Free energy of the four-state Potts ferromagnet on the king's-move lattice

The infinite king's-move lattice has a site at each integer (x,y). Bonds join sites that differ by (1,0), (0,1), (1,−1) or (1,1). Each site has one of the colours a, b, c, d, and δᵢⱼ is 1 for equal colours and 0 otherwise. The Boltzmann weight has a factor (3/2)^δᵢⱼ for each bond. Bound κ = lim Z^(1/N), where Z sums these weights on a rectangle of N sites with free boundaries. The free energy per site is −kT ln κ.

Bounds are rounded outwards (lower ones down, upper ones up). Gaps and percentages come from the printed numbers.

Let λₙ and μₙ be the growth factors of Z per row on an open strip and on a cylinder, with rows of n sites. Building Z column by column instead uses a matrix S that is symmetric, because the weights are mirror symmetric. Rayleigh's principle for S, with half of a strip as trial vector, gives κ^(n−m) ≥ λₙ/λₘ for odd m < n, and tr Sⁿ gives κⁿ ≤ μₙ for even n (Calkin–Wilf).

Each growth factor is the top eigenvalue of a transfer matrix T. Rows equivalent under spatial symmetry or any permutation of the states form one class. Entry (i, j) sums the weights of all rows of class j that can follow one of class i.

Strip of 1, on a alone: λ₁ = 9/2.
Strip of 2, on aa, ab: 32T = [387 624; 312 592], so λ₂ = (979 + √820777)/64 ≈ 29.453.
Cylinder of 2, joined both ways round, on aa, ab: 256T = [8289 6720; 5040 6224], so μ₂ = (14513 + 35√114073)/512 ≈ 51.434.
Strip of 3, on aaa, aab, aba, abc: 512T = [23139 54576 16032 27264; 13644 45432 14176 26752; 12024 42528 13792 26112; 10224 40128 13056 26048] maps (43, 35, 33, 31) to (4279377, 3473932, 3270120, 3082448), so 3270120/33 ≤ 512λ₃ ≤ 4279377/43. Numerically, λ₃ ≈ 193.99.
Cylinder of 3, on aaa, aab, abc: 4096T = [572913 927072 273408; 231768 677952 258048; 153792 580608 248832] maps (18, 11, 9) to (22970898, 13951728, 11394432), so 11394432/9 ≤ 4096μ₃ ≤ 22970898/18. Numerically, μ₃ ≈ 310.22.

Each eigenvalue lies between a Rayleigh quotient and the largest ratio (Tv)ᵢ/vᵢ of a positive vector (Collatz–Wielandt), and what follows uses those enclosures unrounded, or the exact values. The table takes the best m, and gives the least gap so far in ln κ over the estimated entropy, Δ ≈ 1.2 per site. The time at n = 5 includes finding μ₅.
n | m | κ ≥ | κ ≤ | gap/Δ | time
2 | 1 | 6.5450 | 7.1718 | 7.6% | <0.01 s
3 | 1 | 6.5657 | – | 7.4% | <0.01 s
4 | 3 | 6.5935 | 6.6590 | 0.82% | <0.01 s
5 | 3 | 6.5943 | – | 0.81% | 0.02 s
6 | 5 | 6.5954 | 6.6059 | 0.13% | 0.07 s
7 | 5 | 6.5955 | – | 0.13% | 0.07 s
8 | 7 | 6.5955 | 6.5976 | 0.027% | 1 s
9 | 7 | 6.5955 | – | 0.027% | 2 s

Altogether 6.5955 ≤ κ ≤ 6.5976, so 1.88638 ≤ ln κ ≤ 1.88671. Averaging each interaction independently, like Pauling, gives κ ≈ 4 × (9/8)² × 81/64 = 6.4072, whose logarithm lies 2.4% of Δ below the lower bound.